Coupled CH₃ and CD₃ tops in 3,3-dimethyloxetane

In 3,3-dimethyloxetane (SMILES CC1(C)COC1), top 1 is a CH₃ on C and top 2 a CD₃ on C. Let φᵢ be top i's angle from the potential's minimum, right-handed about the bond that points out to it. With pᵢ = −i∂/∂φᵢ, yᵢ = 1 − cos 3φᵢ and sᵢ = sin 3φᵢ, the model on the torus is, in cm⁻¹,

H = 5.39p₁² + 2.77p₂² − 0.04p₁p₂ + 559y₁ + 584y₂ + 209y₁y₂ − 81s₁s₂.

The potential was fitted to MP2/def2-TZVP energies of relaxed structures (rms error 70 cm⁻¹), and the kinetic terms come from the moments of inertia; the rounded numbers define H. Each pᵢ is conserved modulo 3. Let E(σ₁,σ₂) be the lowest level with pᵢ ≡ σᵢ, and bound E(0,0), E(1,0), E(0,1), E(1,1) and E(1,−1) well enough to order them. All claims are about this model, not about experiment.

Bounds, including derived ones and the separated tops' levels, are rounded outwards (lower ones down, upper ones up), unless marked ≈. The percentage comes from the printed numbers.

First separate the tops, using −0.04p₁p₂ ≥ −0.02(p₁² + p₂²), 209y₁y₂ ≥ 0 and −81s₁s₂ ≥ −40.5(s₁² + s₂²). Then H ≥ h₁ + h₂, with h₁ = 5.37p₁² + 559y₁ − 40.5s₁² and h₂ = 2.75p₂² + 584y₂ − 40.5s₂². Plane waves with a bounded tail give their two lowest levels from below: h₁ has 105.772 and 313.392 for σ = 0, and 105.772 and 313.391 for σ = ±1; h₂ has 78.021 and 232.139 for σ = 0, and 78.021 and 232.139 for σ = ±1. The sum of the two tops' lowest levels bounds a sector's lowest level. The smaller sum with one top excited, β, bounds its next level.

In every sector the separable bound is 183.793, and β = 337.911.

Against the upper bound E(0,0) ≤ 198.272158 found below, this is 14.5 too low (7.3% of E(0,0), in 400 ms), whereas the product state closest to the last Ritz vector below gives E(0,0) ≤ 198.63, 0.36 higher. Switching on one coupling at a time (uncertified), −0.04p₁p₂ moves the level by −0.00063 and leaves a slack of 0.50; 209y₁y₂ moves the level by 1.6 and leaves a slack of 1.6; −81s₁s₂ moves the level by −0.39 and leaves a slack of 12.

In waves with pᵢ = σᵢ + 3kᵢ, the diagonal is the kinetic energy plus 1352, and the elements for a step in (p₁, p₂) are −384 for ±(3, 0), −396.5 for ±(0, 3), 72.5 for ±(3, 3) and 32 for ±(3, −3). Keep |kᵢ| ≤ M. The Ritz vector's mean and variance, evaluated exactly, go into Temple's inequality with β. In the table it first beats the separable bound at M = 4, where it is 198.736 − 475.87/(337.911 − 198.736) ≈ 195.32 for E(0,0). Differences between sectors are taken before the levels' bounds are rounded.

M | E(0,0) | E(1,0) − E(0,0) | E(0,1) − E(0,0) | E(1,1) − E(1,−1) | time
1 | no bound | no bound | no bound | no bound | –
2 | [33, 234] | [−208, 202] | [−204, 202] | [−217, 217] | 20 ms
3 | [174, 204] | [−31, 29] | [−30, 30] | [−33, 33] | 30 ms
4 | [195.3, 198.8] | [−3.7, 3.5] | [−4.0, 3.6] | [−4.4, 4.4] | 50 ms
5 | [198.03, 198.31] | [−0.29, 0.27] | [−0.36, 0.29] | [−0.39, 0.39] | 80 ms
6 | [198.259, 198.274] | [−0.014, 0.014] | [−0.021, 0.015] | [−0.022, 0.022] | 100 ms
7 | [198.27175, 198.27219] | [−0.00043, 0.00045] | [−0.0008, 0.0005] | [−0.0008, 0.0008] | 200 ms
8 | [198.272149, 198.272159] | [−0.1×10⁻⁵, 1.9×10⁻⁵] | [−1.9×10⁻⁵, 1.0×10⁻⁵] | [−1.9×10⁻⁵, 1.9×10⁻⁵] | 200 ms
9 | [198.272157, 198.272158] | [8.55×10⁻⁶, 8.84×10⁻⁶] | [−3.1×10⁻⁷, 1.6×10⁻⁷] | [−3.2×10⁻⁷, 3.2×10⁻⁷] | 400 ms
10 | [198.272157, 198.272158] | [8.6917×10⁻⁶, 8.6947×10⁻⁶] | [−1.8×10⁻⁹, 3.4×10⁻⁹] | [−3.7×10⁻⁹, 3.7×10⁻⁹] | 400 ms
11 | [198.272157, 198.272158] | [8.6931×10⁻⁶, 8.6933×10⁻⁶] | [1.762×10⁻⁹, 1.805×10⁻⁹] | [−3.1×10⁻¹¹, 3.1×10⁻¹¹] | 500 ms
12 | [198.272157, 198.272158] | [8.6932×10⁻⁶, 8.6933×10⁻⁶] | [1.7919×10⁻⁹, 1.7922×10⁻⁹] | [−2.0×10⁻¹³, 2.0×10⁻¹³] | 600 ms
13 | [198.272157, 198.272158] | [8.6932×10⁻⁶, 8.6933×10⁻⁶] | [1.7921×10⁻⁹, 1.7922×10⁻⁹] | [−10×10⁻¹⁶, 9×10⁻¹⁶] | 700 ms

The sign of E(1,0) − E(0,0) is fixed at M = 9, the sign of E(0,1) − E(0,0) is fixed at M = 11 and the sign of E(1,1) − E(1,−1) stays open. The splitting E(1,0) − E(0,0) is 260.61 to 260.62 kHz. For independent tops the splittings would add; here the mean of E(1,±1) departs from that by an amount in [−0.9×10⁻¹⁵, 1.6×10⁻¹⁵].

Gaps and ratios use the printed bounds unless stated. Intermediate decimals and uncertified values are each rounded from full precision. The conclusions use the row M = 13.